A lower bound worked in full for SeS₂, (4e, 3o)

The model geometry is C2v, with these bond lengths in Å: each Se–S 2.05. Angle: S1–Se–S2 116°. H is the Coulomb Hamiltonian of 4 electrons in the 3 natural orbitals of a ¹A₁ CASSCF/cc-pVDZ solution, with 31 inner orbitals (15 a₁, 2 a₂, 4 b₁, 10 b₂) kept full.

Orbitals (C2v labels; main atomic weights):
1 (b₁): π(Se–S); Se 4p 68%, S 3p 31%
2 (a₂): nonbonding π; S 3p 99%
3 (b₁): π*(Se–S); S 3p 68%, Se 4p 31%

With E_pq = Σ_σ a†_pσ a_qσ, and leaving out the constant energy of the nuclei and inner orbitals, H = Σ h_pq E_pq + ½ Σ (pq|rs)(E_pq E_rs − δ_qr E_ps). The integrals below, rounded to whole millihartrees (mEh), define this finite model, whose lower bounds say nothing about the continuum. Those not related to them by permutation symmetry are zero.
h₁₁ = −1302, h₂₂ = −1118, h₃₃ = −1042, h₁₃ = 29
(11|11) = 344, (22|22) = 307, (33|33) = 296, (11|22) = 263, (11|33) = 288, (22|33) = 292
(12|12) = 59, (13|13) = 60, (23|23) = 113
(11|13) = −50, (12|23) = 76, (13|22) = 35, (13|33) = 5

Enclose its lowest singlet energy E by a trial state and a certificate short enough to check.

Energy bounds are rounded outwards (lower ones down, upper ones up), and floors on eigenvalues are rounded down. Gaps come from the printed energies.

The determinant Φ with occupations |220⟩ has E₀ = 2h₁₁ + 2h₂₂ + (11|11) + (22|22) + 4(11|22) − 2(12|12) = −3255. These orthogonal functions have its spin:
E₃₂²Φ/2, with coupling to Φ (23|23) = 113, lies −2h₂₂ + 2h₃₃ − (22|22) + (33|33) − 4(11|22) + 4(11|33) + 2(12|12) − 2(13|13) = 239 above it
E₃₁²Φ/2, with coupling to Φ (13|13) = 60, lies −2h₁₁ + 2h₃₃ − (11|11) + (33|33) − 4(11|22) + 4(22|33) + 2(12|12) − 2(23|23) = 480 above it
On Φ and these, H − E₀ has the lower triangle [0; 113, 239; 60, 59, 480]. The coefficients 1, −0.38, −0.07 give E ≤ −3255 − 54.2776/1.1493 ≤ −3302.22. Full CI, which is numerically exact, gives E ≤ −3302.227, so the correlation energy E₀ − E is 47.227 mEh.

On 4 electrons, H is a sum over pairs of K = (h + h′)/3 + v, where h and h′ act on the pair's two electrons and v is their repulsion. A singlet has on average 3 singlet and 3 triplet pairs. Each costs at least K's lowest eigenvalue for its spin (the D condition). The normalized pair 11 has 2×(−1302)/3 + 344 = −524.0, and 12 has (−1302 − 1118)/3 + 263 ± 59. Here are K's blocks, as rounded lower triangles, each with a floor on its eigenvalues that was proved by exact elimination.
Singlet 11, 13, 22, 33: [−524.0; −57.0, −433.3; 59.0, 107.5, −438.3; 60.0, 20.7, 113.0, −398.7] ≥ −617.0
Singlet 12, 23: [−484.7; 120.7, −315.0] ≥ −547.4
Triplet 12, 23: [−602.7; 31.3, −541.0] ≥ −615.8
Triplet 13: at least −553.4
So E ≥ −3×617.0 − 3×615.8 = −3698.4, a gap of 839% of the correlation energy.

Holes give the Q condition. The full shell has the Fock elements F₁₁ = −1302 + 344 + 2×263 − 59 + 2×288 − 60 = 25, F₂₂ = −1118 + 307 + 2×263 − 59 + 2×292 − 113 = 127, F₃₃ = −1042 + 296 + 2×288 − 60 + 2×292 − 113 = 241 and F₁₃ = −22, and the energy tr(h + F) = −3069. Its 2 holes have −F for h and the same repulsion, and form one singlet pair.
Singlet 11, 13, 22, 33: [294.00; −39.60, 82.00; 59.00, 107.48, 53.00; 60.00, 38.18, 113.00, −186.00] ≥ −233.23
Singlet 12, 23: [170.00; 133.00, 37.00] ≥ −45.20
So E ≥ −3069 − 233.23 = −3302.23, which is exact but for rounding, since any state of one pair is allowed.